Frustrating spins 1/2 and 7/2 on a 6-site fragment of the triangular lattice

Sites 1…5 have spin s = 7/2; site 6 has spin s = 1/2. H = Σ J Sᵢ·Sⱼ over 7 bonds:
J = 1 on 1–2, 1–5, 1–6, 2–3, 4–5
J = x on 2–6, 5–6
As x rises from 0, bound the first point x* at which the ground state's total spin changes.

Bounds are rounded outwards (lower ones down, upper ones up), and the intercepts and slopes of the states' lines are rounded up. Percentages come from the printed bounds.

Write H = A + xB. For x ≤ 0, Lieb–Mattis applies to the sublattices {1,3,4} and {2,5,6}, of spins 3×7/2 = 21/2 and 2×7/2 + 1/2 = 15/2, so S = 3. Let E be the lowest energy with S = 3, and F that of the other 18 sectors. Certified diagonalization (0.5 s) gives, at x = 0:
S | multiplets | energy ≥ | slope ⟨B⟩ ≤
0 | 80 | −50.692 | 3.145
1 | 234 | −52.961 | 3.218
2 | 370 | −55.140 | 3.297
3 | 476 | −57.231 | 3.380
4 | 540 | −55.009 | 2.633
5 | 560 | −52.109 | 2.419
6 | 544 | −48.554 | 2.376
The 12 sectors left out have energy ≥ −44.345.

Split B into solvable pieces, with S(…) summing spins:
  S₆·S(2,5) ≥ −(1/2)×(7 + 1) = −4
So B ≥ −4. By Weyl, F ≥ −55.14 − 4x while E's state at x = 0 gives E ≤ −57.23 + 3.38x, so x* ≥ 2.09/7.38 ≥ 0.283.

E and F are concave, so they lie above their chords and below their states' lines ⟨A⟩ + x⟨B⟩. The spin holds while one of E's lines is under F's chords, and has changed once one of F's lines is under E's chords. A coarse scan first finds the spin changed at x = 1, so start there.
x = 1: E ≥ −54.854 with line −51.087 − 3.766x, and F ≥ −57.045 (S = 4) with line −53.218 − 3.825x.
  −57.23 + 3.38x minus F's chord is −2.09 at 0 and 3.195 at 1, so x* ≥ 1×2.09/5.285 ≥ 0.39.
  −53.218 − 3.825x minus E's chord is 4.013 at 0 and −2.189 at 1, so x* ≤ 1×4.013/6.202 ≤ 0.65.
x = 0.5: E ≥ −55.554 with line −57.211 + 3.317x, and F ≥ −55.214 (S = 4) with line −53.582 − 3.262x.
  [0, 0.5] is safe: at worst, at 0.5, −55.552 < −55.214.
  −57.211 + 3.317x minus F's chord is −0.3385 at 0.5 and 3.151 at 1, so x* ≥ 0.5 + 0.5×0.3385/3.4895 ≥ 0.548.
  −53.582 − 3.262x minus E's chord is 0.341 at 0.5 and −1.99 at 1, so x* ≤ 0.5 + 0.5×0.341/2.331 ≤ 0.574.
x = 0.59: E ≥ −55.2557 with line −57.1981 + 3.2923x, and F ≥ −55.5199 (S = 4) with line −53.4489 − 3.5101x.
  −57.1981 + 3.2923x minus F's chord is −0.33795 at 0.5 and 0.264257 at 0.59, so x* ≥ 0.5 + 0.09×0.33795/0.602207 ≥ 0.5505.
  −53.4489 − 3.5101x minus E's chord is 0.35005 at 0.5 and −0.264159 at 0.59, so x* ≤ 0.5 + 0.09×0.35005/0.614209 ≤ 0.5513.

So 0.5505 ≤ x* ≤ 0.5513. The width is 0.15% of the lower end, and Weyl's bound reached 51% of that end. To first order in x, S = 4 would cross at (−55.009 + 57.231)/(3.38 − 2.633) ≈ 2.97. Classical spins start to cant near 0.467. Further diagonalization finds a ground state with S = 4 at x = 0.553, 1, 1.5, 2, 3, 5 and 10.